Anticommuting sets for the Ising model in a tilted field on a star with four arms

Each site has a spin ½ with Pauli matrices X, Y, Z, and a string is a product of these. Enclose the lowest eigenvalue E₀ of
  (a) H = −Z₁Z₂ − Z₁Z₃ − Z₁Z₄ − Z₁Z₅ − 5X₁ − 5X₂ − 5X₃ − 5X₄ − 5X₅ − Z₁ − Z₂ − Z₃ − Z₄ − Z₅
  (b) H = 4Z₁Z₂ + 4Z₁Z₃ + 4Z₁Z₄ + 4Z₁Z₅ − X₁ − 2X₂ − 2X₃ − 2X₄ − 2X₅ − Z₁ − Z₂ − Z₃ − Z₄ − Z₅

Bounds are rounded outwards (lower ones down, upper ones up). Percentages come from the rounded numbers as printed.

(a) Giving each term its own lowest eigenvalue, E₀ ≥ −34. These terms anticommute:
  Z₁Z₂ with X₁, X₂
  Z₁Z₃ with X₁, X₃
  Z₁Z₄ with X₁, X₄
  Z₁Z₅ with X₁, X₅
  X₁ with Z₁
  X₂ with Z₂
  X₃ with Z₃
  X₄ with Z₄
  X₅ with Z₅
A sum Σ aP of mutually anticommuting strings squares to Σ a², so it is at least −√(Σ a²). Splitting the terms into such groups,
  −5X₁ − Z₁ ≥ −√(25 + 1) = −√26
  −5X₂ − Z₂ ≥ −√(25 + 1) = −√26
  −5X₃ − Z₃ ≥ −√(25 + 1) = −√26
  −5X₄ − Z₄ ≥ −√(25 + 1) = −√26
  −5X₅ − Z₅ ≥ −√(25 + 1) = −√26
  −Z₁Z₂ − Z₁Z₃ − Z₁Z₄ − Z₁Z₅ ≥ −4 (term by term)
and E₀ ≥ −4 − 5√26 ≥ −29.4951.

Putting a = ⟨P⟩ gives Σ⟨P⟩² ≤ 1 on any such set. These inequalities can be added with weights, even where the sets overlap. The weighted sets
  5 × {X₁, Z₁}
  5 × {X₂, Z₂}
  1 × {Z₁Z₂, X₁}
  4 × {Z₁Z₂, X₂}
  5 × {X₃, Z₃}
  1 × {Z₁Z₃, X₁}
  4 × {Z₁Z₃, X₃}
  5 × {X₄, Z₄}
  1 × {Z₁Z₄, X₁}
  4 × {Z₁Z₄, X₄}
  5 × {X₅, Z₅}
  1 × {Z₁Z₅, X₁}
  4 × {Z₁Z₅, X₅}
add up to 5⟨Z₁Z₂⟩² + 5⟨Z₁Z₃⟩² + 5⟨Z₁Z₄⟩² + 5⟨Z₁Z₅⟩² + 9⟨X₁⟩² + 9⟨X₂⟩² + 9⟨X₃⟩² + 9⟨X₄⟩² + 9⟨X₅⟩² + 5⟨Z₁⟩² + 5⟨Z₂⟩² + 5⟨Z₃⟩² + 5⟨Z₄⟩² + 5⟨Z₅⟩² ≤ 45. By Cauchy–Schwarz, with each squared coupling divided by its coefficient in that sum,
  ⟨H⟩² ≤ 45·(1/5 + 1/5 + 1/5 + 1/5 + 25/9 + 25/9 + 25/9 + 25/9 + 25/9 + 1/5 + 1/5 + 1/5 + 1/5 + 1/5) = 706,
so E₀ ≥ −√706 ≥ −26.5707.

For an upper bound, take these blocks side by side (unnormalized, with Z = 1 on ↑):
  5|↑↑⟩ + 4|↑↓⟩ + 3|↓↑⟩ + 3|↓↓⟩ on sites 1 and 5, with ⟨X₁⟩ = 54/59, ⟨Z₁⟩ = 23/59, ⟨X₅⟩ = 58/59, ⟨Z₅⟩ = ⟨Z₁Z₅⟩ = 9/59
  4|↑⟩ + 3|↓⟩ on site 2, with ⟨X₂⟩ = 24/25, ⟨Z₂⟩ = 7/25
  4|↑⟩ + 3|↓⟩ on site 3, with ⟨X₃⟩ = 24/25, ⟨Z₃⟩ = 7/25
  4|↑⟩ + 3|↓⟩ on site 4, with ⟨X₄⟩ = 24/25, ⟨Z₄⟩ = 7/25
A term's mean is the product of its parts' means in the blocks. This gives ⟨H⟩ = −(23/59)·(7/25) − (23/59)·(7/25) − (23/59)·(7/25) − 9/59 − 5·(54/59) − 5·(24/25) − 5·(24/25) − 5·(24/25) − 5·(58/59) − 23/59 − 7/25 − 7/25 − 7/25 − 9/59 ≤ −25.7538.

Hence −26.5707 ≤ E₀ ≤ −25.7538, a gap of 3.2% of the trial energy's depth below the spectrum's mean (at 0). Numerically (uncertified) E₀ ≈ −25.9089, so the lower bound has 81% of the slack. In the numerical ground state the sets have Σ⟨P⟩² ≈ 0.97, 0.99, 0.88, 0.96, 0.99, 0.88, 0.96, 0.99, 0.88, 0.96, 0.99, 0.88, 0.96. Equality in the bound would need, among other things, ⟨Z₁Z₂⟩ ≈ 0.34, ⟨Z₁Z₃⟩ ≈ 0.34 and ⟨Z₁Z₄⟩ ≈ 0.34, where that state has 0.17, 0.17 and 0.17.

(b) Term by term, E₀ ≥ −30. Grouping the terms,
  −X₁ − Z₁ ≥ −√(1 + 1) = −√2
  −2X₂ + 4Z₁Z₂ ≥ −√(4 + 16) = −2√5
  −2X₃ + 4Z₁Z₃ ≥ −√(4 + 16) = −2√5
  −2X₄ + 4Z₁Z₄ ≥ −√(4 + 16) = −2√5
  −2X₅ + 4Z₁Z₅ ≥ −√(4 + 16) = −2√5
  −Z₂ − Z₃ − Z₄ − Z₅ ≥ −4 (term by term)
and E₀ ≥ −4 − √2 − 8√5 ≥ −23.3028.

The weighted sets
  2 × {X₁, Z₁}
  2 × {X₂, Z₂}
  1 × {Z₁Z₂, X₁}
  7 × {Z₁Z₂, X₂}
  2 × {X₃, Z₃}
  1 × {Z₁Z₃, X₁}
  7 × {Z₁Z₃, X₃}
  2 × {X₄, Z₄}
  1 × {Z₁Z₄, X₁}
  7 × {Z₁Z₄, X₄}
  2 × {X₅, Z₅}
  1 × {Z₁Z₅, X₁}
  7 × {Z₁Z₅, X₅}
add up to 8⟨Z₁Z₂⟩² + 8⟨Z₁Z₃⟩² + 8⟨Z₁Z₄⟩² + 8⟨Z₁Z₅⟩² + 6⟨X₁⟩² + 9⟨X₂⟩² + 9⟨X₃⟩² + 9⟨X₄⟩² + 9⟨X₅⟩² + 2⟨Z₁⟩² + 2⟨Z₂⟩² + 2⟨Z₃⟩² + 2⟨Z₄⟩² + 2⟨Z₅⟩² ≤ 42. By Cauchy–Schwarz,
  ⟨H⟩² ≤ 42·(16/8 + 16/8 + 16/8 + 16/8 + 1/6 + 4/9 + 4/9 + 4/9 + 4/9 + 1/2 + 1/2 + 1/2 + 1/2 + 1/2) = 1568/3,
so E₀ ≥ −28√6/3 ≥ −22.8620.

For an upper bound, take these blocks side by side:
  5|↓↑⟩ + |↓↓⟩ on sites 1 and 4, with ⟨X₁⟩ = 0, ⟨Z₁⟩ = −1, ⟨X₄⟩ = 5/13, ⟨Z₄⟩ = 12/13, ⟨Z₁Z₄⟩ = −12/13
  5|↑⟩ + |↓⟩ on site 2, with ⟨X₂⟩ = 5/13, ⟨Z₂⟩ = 12/13
  5|↑⟩ + |↓⟩ on site 3, with ⟨X₃⟩ = 5/13, ⟨Z₃⟩ = 12/13
  5|↑⟩ + |↓⟩ on site 5, with ⟨X₅⟩ = 5/13, ⟨Z₅⟩ = 12/13
This gives ⟨H⟩ = 4·(−1)·(12/13) + 4·(−1)·(12/13) + 4·(−12/13) + 4·(−1)·(12/13) − 2·(5/13) − 2·(5/13) − 2·(5/13) − 2·(5/13) + 1 − 12/13 − 12/13 − 12/13 − 12/13 = −267/13 ≤ −20.5384.

Hence −22.8620 ≤ E₀ ≤ −20.5384, a gap of 11% of the trial energy's depth below the spectrum's mean (at 0). Numerically E₀ ≈ −20.5791, so the lower bound has 98% of the slack. In the ground state the sets have Σ⟨P⟩² ≈ 1.00, 1.00, 0.86, 1.00, 1.00, 0.86, 1.00, 1.00, 0.86, 1.00, 1.00, 0.86, 1.00. Equality in the bound would need, among other things, ⟨Z₁⟩ ≈ 0.92, ⟨X₁⟩ ≈ 0.31 and ⟨X₂⟩ ≈ 0.41, where that state has −1.00, 0.08 and 0.37.